Is there a complete gap above band 1 of a hexagonal lattice with space group P6̄m2?

An atom in the infinite continuum has H = −∇² + V with

V = 0.5 cos z − 0.3 [sin x − sin y − sin(x − y)] cos z.

The coordinates are the phases bᵢ·r of the cell's reciprocal basis, so ∇² = ∂x² + ∂x∂y + ∂y² + 0.25∂z², with energies in units of ħ²b₁²/2m. Reciprocal vectors G = (h, j, l) have integer entries, and |G|² = h² + hj + j² + 0.25l². Bound Δ = min E₂(k) − max E₁(k), over the whole Brillouin zone of the primitive cell.

Bounds are rounded outwards (lower ones down, upper ones up), and squared distances are rounded up. Percentages and bounds on Δ come from the printed numbers, unless marked “before rounding” or “by slope”.

Term by term V ≥ −(0.5×1 + 0.3×3) = −1.4, and subdividing the cell proves V ≥ v = −1.28. Treated as separate oscillators (uncertified), the wells give Δ ≈ 0.79.

well at (in units of π) | per primitive cell | V | curvatures κ | quanta √(2κ) | lowest level
(4/3, 2/3, 1) | 1 | −1.28 | 0.320, 0.390, 0.390 | 0.800, 0.883, 0.883 | 0.003
(2/3, 4/3, 0) | 1 | −0.28 | 0.0699, 0.390, 0.390 | 0.374, 0.883, 0.883 | 0.79

Symmetry and time reversal leave 1/24 of the zone, a polyhedron with corners Γ = (0, 0, 0), A = (0, 0, 1/2), M = (1/2, 0, 0), L = (1/2, 0, 1/2), K = (1/3, 1/3, 0) and H = (1/3, 1/3, 1/2), where |k|² ≤ 19/48. Plane waves up to a cutoff give upper bounds. On the rest H(k) ≥ d(G) = (|G| − |k|max)² − 1.28. If every d exceeds 0.3, subtracting Σ V|G⟩⟨G|V/(d − 0.3) over them (Schur) gives a lower matrix, whose levels below 0.3 are lower bounds at every k. Where a coarse search puts the edges, the two matrices give:

G² up to | waves | least d | E₁ at H | E₂ at M
2 | 35 | (√2.25 − 0.629)² − 1.28 ≈ −0.5 | ≤ −0.159, no lower bound | ≤ 0.039, no lower bound
3.25 | 67 | (√4 − 0.629)² − 1.28 ≈ 0.6 | [−0.250, −0.177] | [0.005, 0.033]
5.25 | 135 | (√6.25 − 0.629)² − 1.28 ≈ 2.2 | [−0.18795, −0.18728] | [0.02776, 0.02796]
9.25 | 301 | (√10 − 0.629)² − 1.28 ≈ 5.1 | [−0.187635, −0.187629] | [0.027851, 0.027854]

With 301 waves, the symmetry points and corners show that Δ ≤ 0.028 + 0.188 = 0.216:

k | levels for V = 0 | E₁ | E₂
Γ | 0, 1/4 (×2) | [−0.352, −0.351] | [0.144, 0.145]
A | 1/16 (×2) | [−0.351, −0.350] | [0.115, 0.116]
M | 1/4 (×2) | [−0.215, −0.214] | [0.027, 0.028]
L | 5/16 (×4) | [−0.214, −0.213] | [0.030, 0.031]
K | 1/3 (×3) | [−0.188, −0.187] | [0.051, 0.052]
H | 19/48 (×6) | [−0.188, −0.187] | [0.052, 0.053]

In between, use that H(k) − |k|² is affine in k. Cut the domain into eight cells and freeze the lowest state of each centre. Its energy is at least E₁ and convex in k, so the corners prove E₁ ≤ −0.121:

corners (worst 6 cells) | top Ritz value there
(1/6, 1/6, 0), M, K, (1/6, 1/6, 1/4) | −0.268, −0.171, −0.121, −0.260
(1/6, 1/6, 1/4), (1/6, 1/6, 1/2), L, H | −0.260, −0.267, −0.171, −0.121
Γ, A, L, (1/6, 1/6, 1/4) | −0.319, −0.334, −0.121, −0.279
(1/6, 1/6, 1/4), M, K, H | −0.223, −0.174, −0.148, −0.132
(1/6, 1/6, 1/4), M, L, H | −0.228, −0.172, −0.187, −0.132
Γ, M, L, (1/6, 1/6, 1/4) | −0.305, −0.149, −0.133, −0.279

For E₂, cut the domain afresh, and in each cell add to the lower matrix a large multiple of the projector on the centre's lowest state. That has rank one, so the least eigenvalue μ is still at most E₂. For any point c, μ − |k − c|² is concave in k, so its least value at the corners bounds the whole cell. With rounded entries this gives E₂ ≥ −0.049:

corners (worst 6 cells) | μ there | c | squared distance to c | least difference
(1/4, 0, 1/4), A, L, (1/6, 1/6, 1/4) | 0.184, 0.111, −0.037, 0.190 | (0.4, 0, 0.5) | 0.039, 0.160, 0.010, 0.059 | −0.049
(1/6, 1/6, 1/4), A, L, (1/6, 1/6, 1/2) | 0.190, 0.114, −0.036, 0.192 | (0.4, 0, 0.5) | 0.059, 0.160, 0.010, 0.044 | −0.046
Γ, M, K, H | 0.140, −0.006, 0.010, 0.011 | (0.32, 0.15, 0.22) | 0.185, 0.040, 0.049, 0.056 | −0.046
Γ, M, (1/4, 0, 1/4), (1/6, 1/6, 1/4) | 0.140, −0.039, 0.184, 0.188 | (0.43, 0, 0) | 0.185, 0.005, 0.049, 0.069 | −0.045
(1/4, 0, 1/4), M, L, (1/6, 1/6, 1/4) | 0.187, −0.007, −0.005, 0.184 | (0.5, 0, 0.24) | 0.063, 0.015, 0.017, 0.084 | −0.022
(1/6, 1/6, 1/4), M, L, H | 0.152, 0.015, 0.018, 0.024 | (0.42, 0.15, 0.24) | 0.061, 0.032, 0.034, 0.043 | −0.019

Conversely, E₁ ≥ −0.187635 at H and E₂ ≤ 0.027854 at M, so Δ ≤ 0.215489. The slack is the distance to that, as a share of its size. Now bisect the worst cell repeatedly, each half keeping its parent's bound if that is better. Here the corner values and distances aren't rounded. For comparison, the last column uses only that √(E + 1.28) has slope at most 1 in k, with at least as many cells.

cells | max E₁ ≤ | min E₂ ≥ | Δ ≥ | slack | time | Δ ≥, by slope
3 + 3 | −0.064 | −0.073 | −0.009 | 104% | 0.5 s | −1.459
8 + 8 | −0.121 | −0.047 | 0.074 | 66% | 1.7 s | −1.002
40 + 40 | −0.152 | 0.001 | 0.153 | 29% | 9.5 s | −0.449
200 + 200 | −0.1846 | 0.0259 | 0.2105 | 2.3% | 52 s | −0.113
800 + 800 | −0.187581 | 0.027851 | 0.215432 | 0.026% | 230 s | 0.042

So 0.215432 ≤ Δ ≤ 0.215489, and the gap is complete. Before rounding, the cutoff's uncertainty in the two levels behind the upper bound makes up 12% of this interval. Discarding the cells whose bounds rule them out puts the minimum within 0.11 of M, up to symmetry. The oscillator estimate is about 3.7 times the gap.

The same proof at other depths gives:

V scaled by | max E₁ | min E₂ | Δ
0.25 | [0.283, 0.286] | [0.113, 0.114] | [−0.173, −0.169]
0.5 | [0.143, 0.146] | [0.139, 0.140] | [−0.007, −0.003]
0.75 | [−0.016, −0.012] | [0.112, 0.114] | [0.124, 0.130]
1 | [−0.187635, −0.187581] | [0.027851, 0.027854] | [0.215432, 0.215489]

The gap opens between 0.5 and 0.75 times this depth.